Exactly solvable pieces for the mixed-spin (1, 1/2) Heisenberg model on a modulated kagome lattice, J = (1/2, 1/2, 1/3, 1)

Spins 1 (A and C sites) and 1/2 (B sites) sit on an infinite kagome lattice with a periodic pattern of couplings. Its 2D cell has six sites (A1, A2, B1, B2, C1, C2), and A2(1,0) is A2 shifted by (1,0) cells. Each cell's twelve bonds form four symmetry classes:
class 1, J₁ = 1/2: A1–A2, A1–A2(1,0) (making chains)
class 2, J₂ = 1/2: B1–C1(0,1), B1–C2(1,1), B2–C1, B2–C2 (making chains)
class 3, J₃ = 1/3: A1–B1, A1–B2, A2–B1(−1,0), A2–B2 (making chains)
class 4, J₄ = 1: C1–C2, C1–C2(1,0) (making chains)
H = Σ J Sᵢ·Sⱼ counts each bond once, with ħ = 1. Bound the ground-state energy per site, e.

Decimal bounds are rounded outwards (lower ones down, upper ones up). Gaps and percentages come from the printed numbers.

Let cₖ be the mean of ⟨S·S⟩ over class k. The classes have 1/3, 2/3, 2/3 and 1/3 bonds per site, so e = (1/6)c₁ + (1/3)c₂ + (2/9)c₃ + (1/3)c₄. An operator inequality on a small piece, averaged over its symmetry copies, constrains c₁, c₂, c₃ and c₄ in any state. Minimizing e under such constraints gives a lower bound. A piece's sites are numbered as listed, and a sum of spins shares its letter with its quantum number.

Single bonds allow −2 ≤ c₁, c₄ ≤ 1 for spins 1 and 1 and −1 ≤ c₂, c₃ ≤ 1/2 for spins 1/2 and 1, so e ≥ −14/9, with the optimum c = (−2, −1, −1, −2).

Stars.
(a) On the two-arm star {B1, A1, A2(1,0)}, K = S₂+S₃ and T = S₁+K give S₁·K = (1/2)T(T+1) − (1/2)K(K+1) − 3/8, with minimum −3/2 at (K, T) = (2, 3/2) (next −1 at (1, 1/2), then 0 at (0, 1/2)). Its two bonds of class 3 give 2c₃ ≥ −3/2, which the last optimum's −2 violates.
(b) On the four-arm star {A1, B1, B2, A2, A2(1,0)}, K = S₂+S₃+S₄+S₅ and T = S₁+K give S₁·K = (1/2)T(T+1) − (1/2)K(K+1) − 1, with minimum −4 at (K, T) = (3, 2) (next −3 at (2, 1), then −2 at (1, 0)). Its bonds 1–4, 1–5 (class 1) and 1–2, 1–3 (class 3) give 2c₁ + 2c₃ ≥ −4, which the last optimum's −6 violates.
(c) The four-arm star {C1, B2, B1(0,−1), C2, C2(1,0)} has the levels of (b). Its bonds 1–2, 1–3 (class 2) and 1–4, 1–5 (class 4) give 2c₂ + 2c₄ ≥ −4, which the last optimum's −6 violates.
By (a), (b) and (c), e = (1/36)(2c₃) + (1/12)(2c₁ + 2c₃) + (1/6)(2c₂ + 2c₄) ≥ −1/24 − 1/3 − 2/3 = −25/24, now at c = (−5/4, −1/2, −3/4, −3/2).

Simplices.
(d) On the triangle {B2, C1, C2}, T = S₁+S₂+S₃ gives S₁·S₂ + S₁·S₃ + S₂·S₃ = (1/2)T(T+1) − 19/8, with minimum −2 at T = 1/2 (next −1/2 at 3/2, then 2 at 5/2). Its bonds 1–2, 1–3 (class 2) and 2–3 (class 4) give 2c₂ + c₄ ≥ −2, which the last optimum's −5/2 violates.
(e) The triangle {B2, A1, A2} has the levels of (d). Its bonds 2–3 (class 1) and 1–2, 1–3 (class 3) give c₁ + 2c₃ ≥ −2, which the last optimum's −11/4 violates.
The new optimum also rests on pieces of an earlier kind.
(f) On the two-arm star {A1, A2, A2(1,0)}, K = S₂+S₃ and T = S₁+K give S₁·K = (1/2)T(T+1) − (1/2)K(K+1) − 1, with minimum −3 at (K, T) = (2, 1) (next −2 at (1, 0), then −1 at (1, 1) and (2, 2)). Its two bonds of class 1 give 2c₁ ≥ −3, which the last optimum's −5/2 satisfies.
(g) The two-arm star {C1, C2, C2(1,0)} has the levels of (f). Its two bonds of class 4 give 2c₄ ≥ −3, which the last optimum's −3 just meets.
By (f), (g), (d) and (e), e = (1/36)(2c₁) + (1/12)(2c₄) + (1/6)(2c₂ + c₄) + (1/9)(c₁ + 2c₃) ≥ −1/12 − 1/4 − 1/3 − 2/9 = −8/9, now at c = (−3/2, −1/4, −1/4, −3/2).

Pieces with weighted inner bonds.
(h) On the tailed triangle {A1, A2, B1, A2(1,0)}, K = S₃+S₄, L = S₂+K and T = S₁+L give 3S₁·L + 2S₃·S₄ = (3/2)T(T+1) − (3/2)L(L+1) + K(K+1) − 23/4, with minimum −19/2 at (K, L, T) = (1/2, 3/2, 1/2) and (3/2, 5/2, 3/2) (next −13/2 at (3/2, 3/2, 1/2)). Its bonds 1–2, 1–4 (class 1) and 1–3, 3–4 (class 3), counted with their weights, give 6c₁ + 5c₃ ≥ −19/2, which the last optimum's −41/4 violates.
(i) The tailed triangle {C1, C2(1,0), B2, C2} has the levels of (h). Its bonds 1–3, 3–4 (class 2) and 1–2, 1–4 (class 4), counted with their weights, give 5c₂ + 6c₄ ≥ −19/2, which the last optimum's −41/4 violates.
(j) On the bow tie {A1, B1, A2(1,0), B2, A2}, K = S₂+S₃, L = S₄+S₅, M = K+L and T = S₁+M give 3S₁·M + 2S₄·S₅ + 2S₂·S₃ = (3/2)T(T+1) − (3/2)M(M+1) + L(L+1) + K(K+1) − 17/2, with minimum −10 at (K, L, M, T) = (1/2, 1/2, 1, 0), (1/2, 3/2, 2, 1) and (3/2, 3/2, 3, 2) (next −7), up to swapping like groups of sites. Its bonds 1–3, 1–5 (class 1) and 1–2, 1–4, 2–3, 4–5 (class 3), counted with their weights, give 6c₁ + 10c₃ ≥ −10, which the last optimum's −23/2 violates.
(k) The bow tie {C1, B2, C2, B1(0,−1), C2(1,0)} has the levels of (j). Its bonds 1–2, 1–4, 2–3, 4–5 (class 2) and 1–3, 1–5 (class 4), counted with their weights, give 10c₂ + 6c₄ ≥ −10, which the last optimum's −23/2 violates.
By (h), (i), (j) and (k), e = (1/90)(6c₁ + 5c₃) + (2/45)(5c₂ + 6c₄) + (1/60)(6c₁ + 10c₃) + (1/90)(10c₂ + 6c₄) ≥ −19/180 − 19/45 − 1/6 − 1/9 = −29/36, now at c = (−3/2, −1/10, −1/10, −3/2).

Trial states give upper bounds.
Point the spins in a plane, with A1 at 0°, A2 at 165°, B1 at 255°, B2 at 255°, C1 at 165°, C2 at 0° in every cell. Then c₁ = cos 165°, c₂ = (1/4)cos 90° + (1/4)cos 105°, c₃ = (1/4)cos 90° + (1/4)cos 105° and c₄ = cos 165°, so e ≤ −0.5189.
Put A2 and C2 down and A1, B1, B2 and C1 up in every cell. Then 2 of 2, 2 of 4, 2 of 4 and 2 of 2 bonds are antiparallel, so c = (−1, 0, 0, −1) and e ≤ −1/2 = −0.5.
On each antiparallel bond, with i up and j down, now apply exp(−2iθ SˣᵢSʸⱼ), and write s = sin θ, u = cos θ. These gates commute, and a partner of spin S shortens a site's mean spin by u^(2S). Summing 2S over a site's partners gives m = 4 (A1, B1, B2, C1) and 6 (A2, C2). With g = uᵐ⁻¹, a gated bond's ⟨S·S⟩ is multiplied by gᵢgⱼ + s(gᵢ + gⱼ), and any other's by u^(2S) for each partner that its ends don't share:
  c₁ = −u⁸ − su³ − su⁵
  c₂ = (1/4)u⁴ − (1/4)u⁸ − (1/4)su³ − (1/4)su⁵
  c₃ = (1/4)u⁴ − (1/4)u⁸ − (1/4)su³ − (1/4)su⁵
  c₄ = −u⁸ − su³ − su⁵
At s = 0.23, c ≈ (−1.21738, −0.08009, −0.08009, −1.21738) and e ≤ −0.6531.
Or isolate the bond {A1, A2} and the bond {C1, C2}, repeated in every cell, and leave the other two spins unpolarized. Rotation-averaged ground states make all other bonds vanish. So e ≤ (−1 − 2)/6 = −1/2 = −0.5.

Each row keeps the pieces above it, except in the last column. Gaps run from the exact fractions above to the −0.6531 of the gated state, relative to its magnitude.
pieces added | inequalities kept for these pieces (the strongest for each left side) | e ≥ | gap | e ≥ from these and single bonds
single bonds | 8 | −1.5556 | 138% | −1.5556
stars | 13 | −1.0417 | 59% | −1.0417
simplices | 2 | −0.8889 | 36% | −1.0000
pieces with weighted inner bonds | 43 | −0.8056 | 23% | −0.8056
The last column also rests on:
  for simplices, e = (1/18)c₁ + (1/6)c₄ + (1/6)(2c₂ + c₄) + (1/9)(c₁ + 2c₃) ≥ −1/9 − 1/3 − 1/3 − 2/9 = −1
Of the inequalities kept in all rows together, 47 aren't printed above, as no bound in the table needs them.

So −0.8056 ≤ e ≤ −0.6531. The gated state leaves slack 1.7953 in (h), 1.7953 in (i), 1.8948 in (j) and 1.8948 in (k). Multiplied by 1/90, 2/45, 1/60 and 1/90, that is 13%, 52%, 21% and 14% of the gap of 0.1525. With e ≤ −0.6531, the inequalities above force −1.500 ≤ c₁ ≤ 0.282; −0.787 ≤ c₂ ≤ 0.358; c₃ ≥ −0.750; −1.500 ≤ c₄ ≤ −0.356.

Varying J₃ alone also uses:
  c₁ + 8c₃ ≥ −5, from weights 4 (1–2, 1–3) and 1 (2–3) on the triangle {B1, A1, A2(1,0)}
The bound is then a broken line:
J₃ | optimal c | e ≥
0 to 5/12 | (−3/2, −1/10, −1/10, −3/2) | −47/60 − (1/15)J₃
5/12 to 2 | (−15/19, −1/10, −10/19, −3/2) | −379/570 − (20/57)J₃